Bounding H² instead of H: seven Pauli strings on three qubits

Each site has a spin ½ with Pauli matrices X, Y, Z, and a string is a product of these. Enclose the lowest eigenvalue E₀ of
  (a) H = X₃ + Z₁X₃ + Z₁Z₃ − 3Z₂X₃ + 3Z₂Y₃ − Y₁X₂X₃ − Z₁Z₂Z₃
  (b) H = X₃ − Z₁X₃ + 2Z₁Z₃ + 2Z₂X₃ + Z₂Y₃ + 2Y₁X₂X₃ + Z₁Z₂Z₃
  (c) H = 3X₃ − Z₁X₃ − 2Z₁Z₃ + Z₂X₃ − Z₂Y₃ + 3Y₁X₂X₃ + Z₁Z₂Z₃

Bounds are rounded outwards (lower ones down, upper ones up). Percentages come from the rounded numbers as printed.

(a) A sum Σ aP of mutually anticommuting strings squares to Σ a², so it is at least −√(Σ a²). Splitting the terms into such groups,
  Z₁X₃ − Y₁X₂X₃ − Z₁Z₂Z₃ ≥ −√(1 + 1 + 1) = −√3
  −3Z₂X₃ + Z₁Z₃ + 3Z₂Y₃ ≥ −√(9 + 1 + 9) = −√19
  X₃ ≥ −1
and E₀ ≥ −1 − √3 − √19 ≥ −7.0910.

In H², only commuting pairs leave cross terms:
  2(X₃)(Z₁X₃) = 2Z₁
  2(X₃)(−3Z₂X₃) = −6Z₂
  2(X₃)(−Y₁X₂X₃) = −2Y₁X₂
  2(Z₁X₃)(−3Z₂X₃) = −6Z₁Z₂
  2(Z₁Z₃)(−Y₁X₂X₃) = −2X₁X₂Y₃
  2(Z₁Z₃)(−Z₁Z₂Z₃) = −2Z₂
  2(3Z₂Y₃)(−Y₁X₂X₃) = −6Y₁Y₂Z₃
So H² = 23 + 2Z₁ − 8Z₂ − 2Y₁X₂ − 6Z₁Z₂ − 2X₁X₂Y₃ − 6Y₁Y₂Z₃.

Grouping again,
  −2Y₁X₂ − 8Z₂ − 6Y₁Y₂Z₃ − 2X₁X₂Y₃ ≤ √(4 + 64 + 36 + 4) = 6√3
  2Z₁ − 6Z₁Z₂ ≤ 8 (term by term)
Thus H² ≤ 31 + 6√3 and E₀ ≥ −6.4337.

For an upper bound, take the state (unnormalized, with Z = 1 on ↑):
  (4 + 3i)|↑↓↑⟩ − 7|↑↓↓⟩ + (−1 − 2i)|↓↑↑⟩ − 2|↓↑↓⟩ on sites 1, 2 and 3, with ⟨X₃⟩ = −52/83, ⟨Z₁X₃⟩ = −60/83, ⟨Z₁Z₃⟩ = −25/83, ⟨Z₂X₃⟩ = 60/83, ⟨Z₂Y₃⟩ = −50/83, ⟨Y₁X₂X₃⟩ = 40/83, ⟨Z₁Z₂Z₃⟩ = 23/83
This gives ⟨H⟩ = −52/83 − 60/83 − 25/83 − 3·(60/83) + 3·(−50/83) − 40/83 − 23/83 = −530/83 ≤ −6.3855.

Hence −6.4337 ≤ E₀ ≤ −6.3855, a gap of 0.75% of the trial energy's depth below the spectrum's mean (at 0). Numerically (uncertified) E₀ ≈ −6.4031, so the lower bound has 63% of the slack.

(b) Grouping the terms,
  −Z₁X₃ + 2Y₁X₂X₃ + Z₁Z₂Z₃ ≥ −√(1 + 4 + 1) = −√6
  2Z₂X₃ + 2Z₁Z₃ + Z₂Y₃ ≥ −√(4 + 4 + 1) = −3
  X₃ ≥ −1
and E₀ ≥ −4 − √6 ≥ −6.4495.

The cross terms are
  2(X₃)(−Z₁X₃) = −2Z₁
  2(X₃)(2Z₂X₃) = 4Z₂
  2(X₃)(2Y₁X₂X₃) = 4Y₁X₂
  2(−Z₁X₃)(2Z₂X₃) = −4Z₁Z₂
  2(2Z₁Z₃)(2Y₁X₂X₃) = 8X₁X₂Y₃
  2(2Z₁Z₃)(Z₁Z₂Z₃) = 4Z₂
  2(Z₂Y₃)(2Y₁X₂X₃) = 4Y₁Y₂Z₃
So H² = 16 − 2Z₁ + 8Z₂ + 4Y₁X₂ − 4Z₁Z₂ + 8X₁X₂Y₃ + 4Y₁Y₂Z₃.

Grouping again,
  4Y₁X₂ + 8Z₂ + 4Y₁Y₂Z₃ + 8X₁X₂Y₃ ≤ √(16 + 64 + 16 + 64) = 4√10
  −2Z₁ − 4Z₁Z₂ ≤ 6 (term by term)
Thus H² ≤ 22 + 4√10 and E₀ ≥ −5.8864.

For an upper bound, take the state:
  |↑↓↑⟩ + 3i|↑↓↓⟩ + 7|↓↑↑⟩ + (−3 − i)|↓↑↓⟩ on sites 1, 2 and 3, with ⟨X₃⟩ = ⟨Z₂X₃⟩ = −14/23, ⟨Z₁X₃⟩ = 14/23, ⟨Z₁Z₃⟩ = −47/69, ⟨Z₂Y₃⟩ = −20/69, ⟨Y₁X₂X₃⟩ = −44/69, ⟨Z₁Z₂Z₃⟩ = −31/69
This gives ⟨H⟩ = −14/23 − 14/23 + 2·(−47/69) + 2·(−14/23) − 20/69 + 2·(−44/69) − 31/69 = −401/69 ≤ −5.8115.

Hence −5.8864 ≤ E₀ ≤ −5.8115, a gap of 1.3% of the trial energy's depth below the spectrum's mean (at 0). Numerically E₀ ≈ −5.8310, so the lower bound has 74% of the slack.

(c) Grouping the terms,
  3X₃ − 2Z₁Z₃ − Z₂Y₃ ≥ −√(9 + 4 + 1) = −√14
  3Y₁X₂X₃ + Z₂X₃ + Z₁Z₂Z₃ ≥ −√(9 + 1 + 1) = −√11
  −Z₁X₃ ≥ −1
and E₀ ≥ −1 − √11 − √14 ≥ −8.0583.

The cross terms are
  2(3X₃)(−Z₁X₃) = −6Z₁
  2(3X₃)(Z₂X₃) = 6Z₂
  2(3X₃)(3Y₁X₂X₃) = 18Y₁X₂
  2(−Z₁X₃)(Z₂X₃) = −2Z₁Z₂
  2(−2Z₁Z₃)(3Y₁X₂X₃) = −12X₁X₂Y₃
  2(−2Z₁Z₃)(Z₁Z₂Z₃) = −4Z₂
  2(−Z₂Y₃)(3Y₁X₂X₃) = −6Y₁Y₂Z₃
So H² = 26 − 6Z₁ + 2Z₂ + 18Y₁X₂ − 2Z₁Z₂ − 12X₁X₂Y₃ − 6Y₁Y₂Z₃.

Grouping again,
  −6Z₁ + 18Y₁X₂ − 6Y₁Y₂Z₃ − 12X₁X₂Y₃ ≤ √(36 + 324 + 36 + 144) = 6√15
  2Z₂ − 2Z₁Z₂ ≤ 4 (term by term)
Thus H² ≤ 30 + 6√15 and E₀ ≥ −7.2965.

For an upper bound, take the state:
  6i|↑↓↑⟩ + (1 − 2i)|↑↓↓⟩ + (−5 − i)|↓↑↑⟩ + 7|↓↑↓⟩ on sites 1, 2 and 3, with ⟨X₃⟩ = −47/58, ⟨Z₁X₃⟩ = 23/58, ⟨Z₁Z₃⟩ = 27/58, ⟨Z₂X₃⟩ = −23/58, ⟨Z₂Y₃⟩ = 13/58, ⟨Y₁X₂X₃⟩ = −53/58, ⟨Z₁Z₂Z₃⟩ = −2/29
This gives ⟨H⟩ = 3·(−47/58) − 23/58 − 2·(27/58) − 23/58 − 13/58 + 3·(−53/58) − 2/29 = −417/58 ≤ −7.1896.

Hence −7.2965 ≤ E₀ ≤ −7.1896, a gap of 1.5% of the trial energy's depth below the spectrum's mean (at 0). Numerically E₀ ≈ −7.1995, so the lower bound has 91% of the slack.